A bound from hypervirial identities for a sextic-plus-octic potential on the line

(a) A particle on the line has H = −d²/dx² + V with V = 2x⁸ + 2x⁶ (ħ²/2m = 1). E₀ is its lowest energy. Bound E₀ from below using only the relations between the moments of an eigenstate.
(b) As in (a), with V = 9x⁸ + 2x⁶.

Bounds are rounded outwards (lower ones down, upper ones up). Gaps and percentages come from the rounded numbers as printed.

(a) The ground state has no node, so work among even states. By symmetry all formulas are written for x > 0.

In an eigenstate the commutator of H with xⁿ⁺¹ d/dx averages to zero. Eliminating ψ′² by the equation of motion leaves E⟨xⁿ⟩ = ⟨xⁿV + xⁿ⁺¹V′/(2n + 2)⟩ − (n(n − 1)/4)⟨xⁿ⁻²⟩. A combination of these reads E⟨w⟩ = ⟨wU⟩, and if its weight w(x) is positive then E ≥ inf U.

Here
  n = 0: E = ⟨10x⁸ + 8x⁶⟩
  n = 2: E⟨x²⟩ = ⟨14x¹⁰/3 + 4x⁸ − 1/2⟩
  n = 4: E⟨x⁴⟩ = ⟨18x¹²/5 + 16x¹⁰/5 − 3x²⟩
The weight w = x⁴ − 5x²/2 + 7/4 = (x² − 5/4)² + 3/16 gives wU = 18x¹²/5 − 127x¹⁰/15 + 15x⁸/2 + 14x⁶ − 3x² + 5/4, and
  (4x⁴ − 10x² + 7)(U − 11/20) = 72x¹²/5 − 508x¹⁰/15 + 30x⁸ + 56x⁶ − 11x⁴/5 − 13x²/2 + 23/20 = (x² − 1/4)²[(72/5)x⁴(x² − 25/27)² + 2771x⁴/810 + 216x²/5 + 92/5] + 447x⁶/20 + 7x⁴/480 ≥ 0
so E₀ ≥ 11/20 = 0.55.

Add
  n = 6: E⟨x⁶⟩ = ⟨22x¹⁴/7 + 20x¹²/7 − 15x⁴/2⟩
The weight w = x⁶ + 2x⁴/5 − 14x²/5 + 8/5 = (x² − 1)²(x² + 23/20) + (5/4)(x² − 3/5)² gives wU = 22x¹⁴/7 + 752x¹²/175 − 884x¹⁰/75 + 24x⁸/5 + 64x⁶/5 − 15x⁴/2 − 6x²/5 + 7/5, and
  (5x⁶ + 2x⁴ − 14x² + 8)(U − 13/15) = 110x¹⁴/7 + 752x¹²/35 − 884x¹⁰/15 + 24x⁸ + 179x⁶/3 − 1177x⁴/30 + 92x²/15 + 1/15 = (x² − 1/3)²[(x² − 1)²(110x⁶/7 + 6656x⁴/105 + 60x² + 3/5) + 1228x⁶/105 + 47449x⁴/945] + 557x⁶/405 + 187x⁴/17010 ≥ 0
so E₀ ≥ 13/15 > 0.86.

Upper bound. The mean energy of any trial state is at least E₀. The state ψ = e^(−ax²/2) has ⟨xⁿ⁺²⟩/⟨xⁿ⟩ = (n + 1)/(2a), and kinetic energy a/2. So ⟨H⟩ = a/2 + 105/(8a⁴) + 15/(4a³), which has a minimum near a = 2.79, and a = 3 gives E₀ ≤ 3/2 + 35/216 + 5/36 = 389/216 < 1.81.

A more flexible state does better. Take ψ = (1 + 3x²/2)φ with φ = e^(−9x²/4), so that ψ′/φ = −27x³/4 − 3x/2. Averaging over the normalized φ², ⟨xⁿ⁺²⟩/⟨xⁿ⟩ = (n + 1)/9, so ⟨x²⟩ = 1/9, ⟨x⁴⟩ = 1/27, ⟨x⁶⟩ = 5/243, ⟨x⁸⟩ = 35/2187, ⟨x¹⁰⟩ = 35/2187 and ⟨x¹²⟩ = 385/19683. Then
  norm = ⟨9x⁴/4 + 3x² + 1⟩ = 1/12 + 1/3 + 1 = 17/12
  kinetic = ⟨729x⁶/16 + 81x⁴/4 + 9x²/4⟩ = 15/16 + 3/4 + 1/4 = 31/16
  potential = ⟨9x¹²/2 + 21x¹⁰/2 + 8x⁸ + 2x⁶⟩ = 385/4374 + 245/1458 + 280/2187 + 10/243 = 310/729
and E₀ ≤ (31/16 + 310/729)/(17/12) = 27559/16524 < 1.67.

So 0.86 ≤ E₀ ≤ 1.67, a gap of 50% of the zero-point energy. Numerically (uncertified) E₀ ≈ 1.623. On the same scale the lower bounds 0.55 and 0.86 miss it by 66% and 47%, and the upper bounds 1.81 and 1.67 by 12% and 2.9%.

(b) Here
  n = 0: E = ⟨45x⁸ + 8x⁶⟩
  n = 2: E⟨x²⟩ = ⟨21x¹⁰ + 4x⁸ − 1/2⟩
  n = 4: E⟨x⁴⟩ = ⟨81x¹²/5 + 16x¹⁰/5 − 3x²⟩
The weight w = x⁴ − 2x² + 6/5 = (x² − 1)² + 1/5 gives wU = 81x¹²/5 − 194x¹⁰/5 + 46x⁸ + 48x⁶/5 − 3x² + 1, and
  (5x⁴ − 10x² + 6)(U − 1/2) = 81x¹² − 194x¹⁰ + 230x⁸ + 48x⁶ − 5x⁴/2 − 10x² + 2 = 81x⁸(x² − 97/81)² + (x² − 1/4)²(9221x⁴/81 + 96x² + 32) + 1445x⁶/162 + 8275x⁴/1296 ≥ 0
so E₀ ≥ 1/2 = 0.5.

Add
  n = 6: E⟨x⁶⟩ = ⟨99x¹⁴/7 + 20x¹²/7 − 15x⁴/2⟩
The weight w = x⁶ + x⁴/6 − 2x² + 1 = (x² − 2/3)²(x² + 1/6) + (4/3)(x² − 5/6)² gives wU = 99x¹⁴/7 + 389x¹²/70 − 622x¹⁰/15 + 37x⁸ + 8x⁶ − 15x⁴/2 − x²/2 + 1, and
  (6x⁶ + x⁴ − 12x² + 6)(U − 1) = 594x¹⁴/7 + 1167x¹²/35 − 1244x¹⁰/5 + 222x⁸ + 42x⁶ − 46x⁴ + 9x² = x²(x² − 1/3)²[(x² − 1)²(594x⁴/7 + 234x² + 81) + 897x⁶/35 + 727x⁴/7] + 821x⁸/105 + 1955x⁶/63 ≥ 0
so E₀ ≥ 1.

Upper bound. The state ψ = e^(−ax²/2) has ⟨xⁿ⁺²⟩/⟨xⁿ⟩ = (n + 1)/(2a), and kinetic energy a/2. So ⟨H⟩ = a/2 + 945/(16a⁴) + 15/(4a³), which has a minimum near a = 3.54, and a = 4 gives E₀ ≤ 2 + 945/4096 + 15/256 = 9377/4096 < 2.29.

A more flexible state does better. Take ψ = (1 + 3x²)φ with φ = e^(−3x²), so that ψ′/φ = −18x³. Averaging over the normalized φ², ⟨xⁿ⁺²⟩/⟨xⁿ⟩ = (n + 1)/12, so ⟨x²⟩ = 1/12, ⟨x⁴⟩ = 1/48, ⟨x⁶⟩ = 5/576, ⟨x⁸⟩ = 35/6912, ⟨x¹⁰⟩ = 35/9216 and ⟨x¹²⟩ = 385/110592. Then
  norm = ⟨9x⁴ + 6x² + 1⟩ = 3/16 + 1/2 + 1 = 27/16
  kinetic = ⟨324x⁶⟩ = 45/16
  potential = ⟨81x¹² + 72x¹⁰ + 21x⁸ + 2x⁶⟩ = 1155/4096 + 35/128 + 245/2304 + 5/288 = 8345/12288
and E₀ ≤ (45/16 + 8345/12288)/(27/16) = 42905/20736 < 2.07.

So 1.00 ≤ E₀ ≤ 2.07, a gap of 54% of the zero-point energy. Numerically (uncertified) E₀ ≈ 2.000. On the same scale the lower bounds 0.50 and 1.00 miss it by 75% and 50%, and the upper bounds 2.29 and 2.07 by 15% and 3.5%.